Completing the square for a quadratic-plus-sextic potential in three dimensions

(a) A particle in three dimensions has H = −∇² + V with V = r⁶/2 − r² (ħ²/2m = 1). E₀ is its lowest energy with angular momentum ℓ = 1. Bound E₀ from below by factorizing H, and from above by a trial state.
(b) As in (a), with V = 4r⁶ − r².

Bounds are rounded outwards (lower ones down, upper ones up). Gaps, and the percentages by which bounds miss, come from the rounded numbers as printed.

(a) Writing ψ = rYf(r), with Y a spherical harmonic, makes f a radial function in 5 dimensions, with ∇²f = f″ + 4f′/r and weight r⁴.

For real W(r), integrating ‖f′ + Wf‖² by parts gives H = A†A + U, with A = d/dr + W and U = V + div W − W², where div W = W′ + 4W/r (it is enough to treat f that vanish near r = 0). As A†A ≥ 0, E₀ ≥ inf U, and a number lies under U if the difference can be written with no negative term.

With W = ar, U = r⁶/2 − (a² + 1)r² + 5a, and inf U is largest near a = 1.61. For W = 3r/2,
  div W = 15/2 and W² = 9r²/4
  U = r⁶/2 − 13r²/4 + 15/2
  U − 33/8 = r⁶/2 − 13r²/4 + 27/8 = (r² − 3/2)²(r²/2 + 3/2) + r²/8 ≥ 0
so E₀ ≥ 33/8 = 4.125.

With W = br³ + ar, U = (1/2 − b²)r⁶ − 2abr⁴ + (−a² + 7b − 1)r² + 5a, and inf U is largest near a = 1.13 and b = 0.458. For W = 7r³/15 + 17r/15,
  div W = 49r²/15 + 17/3 and W² = 49r⁶/225 + 238r⁴/225 + 289r²/225
  U = 127r⁶/450 − 238r⁴/225 + 221r²/225 + 17/3
  U − 169/30 = 127r⁶/450 − 238r⁴/225 + 221r²/225 + 1/30 = (127/450)r²(r² − 19/10)² + (11/750)(r² − 3/2)² + 37r²/5000 + 1/3000 ≥ 0
so E₀ ≥ 169/30 > 5.633.

Upper bound. The mean energy of any trial state is at least E₀. The state f = e^(−ar²/2) has ⟨rⁿ⁺²⟩/⟨rⁿ⟩ = (n + 5)/(2a), and kinetic energy 5a/2. So ⟨H⟩ = 5a/2 + 315/(16a³) − 5/(2a), which has a minimum near a = 2.09, and a = 2 gives E₀ ≤ 5 + 315/128 − 5/4 = 795/128 < 6.211.

A more flexible state does better. Take f = (1 + 2r²)φ with φ = e^(−3r²/2), so that f′/φ = r − 6r³. Averaging over the normalized φ², ⟨rⁿ⁺²⟩/⟨rⁿ⟩ = (n + 5)/6, so ⟨r²⟩ = 5/6, ⟨r⁴⟩ = 35/36, ⟨r⁶⟩ = 35/24, ⟨r⁸⟩ = 385/144 and ⟨r¹⁰⟩ = 5005/864. Then
  norm = ⟨4r⁴ + 4r² + 1⟩ = 35/9 + 10/3 + 1 = 74/9
  kinetic = ⟨36r⁶ − 12r⁴ + r²⟩ = 105/2 − 35/3 + 5/6 = 125/3
  potential = ⟨2r¹⁰ + 2r⁸ − 7r⁶/2 − 4r⁴ − r²⟩ = 5005/432 + 385/72 − 245/48 − 35/9 − 5/6 = 1535/216
and E₀ ≤ (125/3 + 1535/216)/(74/9) = 10535/1776 < 5.932.

So 5.633 ≤ E₀ ≤ 5.932, a gap of 4.7% of the height above the bottom of the well (6.42). Numerically (uncertified) E₀ ≈ 5.8724. On the same scale the lower bounds 4.125 and 5.633 miss it by 27% and 3.7%, and the upper bounds 6.211 and 5.932 by 5.3% and 0.93%. In the numerical state, and for the last W, ⟨A†A⟩ makes up 2% of E₀ − 169/30 and ⟨U − 169/30⟩ the other 98%.

(b) With W = ar, U = 4r⁶ − (a² + 1)r² + 5a, and inf U is largest near a = 2.86. For W = 3r,
  div W = 15 and W² = 9r²
  U = 4r⁶ − 10r² + 15
  U − 71/8 = 4r⁶ − 10r² + 49/8 = 4r²(r² − 1)² + 8(r² − 7/8)² ≥ 0
so E₀ ≥ 71/8 > 8.87.

With W = br³ + ar, U = (4 − b²)r⁶ − 2abr⁴ + (−a² + 7b − 1)r² + 5a, and inf U is largest near a = 2.18 and b = 1.20. For W = 6r³/5 + 11r/5,
  div W = 42r²/5 + 11 and W² = 36r⁶/25 + 132r⁴/25 + 121r²/25
  U = 64r⁶/25 − 132r⁴/25 + 64r²/25 + 11
  U − 54/5 = 64r⁶/25 − 132r⁴/25 + 64r²/25 + 1/5 = (64/25)r²(r² − 13/12)² + (4/15)(r² − 5/6)² + 2/135 ≥ 0
so E₀ ≥ 54/5 = 10.8.

Upper bound. The state f = e^(−ar²/2) has ⟨rⁿ⁺²⟩/⟨rⁿ⟩ = (n + 5)/(2a), and kinetic energy 5a/2. So ⟨H⟩ = 5a/2 + 315/(2a³) − 5/(2a), which has a minimum near a = 3.64, and a = 4 gives E₀ ≤ 10 + 315/128 − 5/8 = 1515/128 < 11.84.

A more flexible state does better. Take f = (1 + 2r²)φ with φ = e^(−5r²/2), so that f′/φ = −10r³ − r. Averaging over the normalized φ², ⟨rⁿ⁺²⟩/⟨rⁿ⟩ = (n + 5)/10, so ⟨r²⟩ = 1/2, ⟨r⁴⟩ = 7/20, ⟨r⁶⟩ = 63/200, ⟨r⁸⟩ = 693/2000 and ⟨r¹⁰⟩ = 9009/20000. Then
  norm = ⟨4r⁴ + 4r² + 1⟩ = 7/5 + 2 + 1 = 22/5
  kinetic = ⟨100r⁶ + 20r⁴ + r²⟩ = 63/2 + 7 + 1/2 = 39
  potential = ⟨16r¹⁰ + 16r⁸ − 4r⁴ − r²⟩ = 9009/1250 + 693/125 − 7/5 − 1/2 = 6782/625
and E₀ ≤ (39 + 6782/625)/(22/5) = 31157/2750 < 11.33.

So 10.80 ≤ E₀ ≤ 11.33, a gap of 4.6% of the height above the bottom of the well (11.4). Numerically (uncertified) E₀ ≈ 11.247. On the same scale the lower bounds 8.87 and 10.80 miss it by 21% and 3.9%, and the upper bounds 11.84 and 11.33 by 5.2% and 0.73%. In the numerical state, and for the last W, ⟨A†A⟩ makes up 3% of E₀ − 54/5 and ⟨U − 54/5⟩ the other 97%.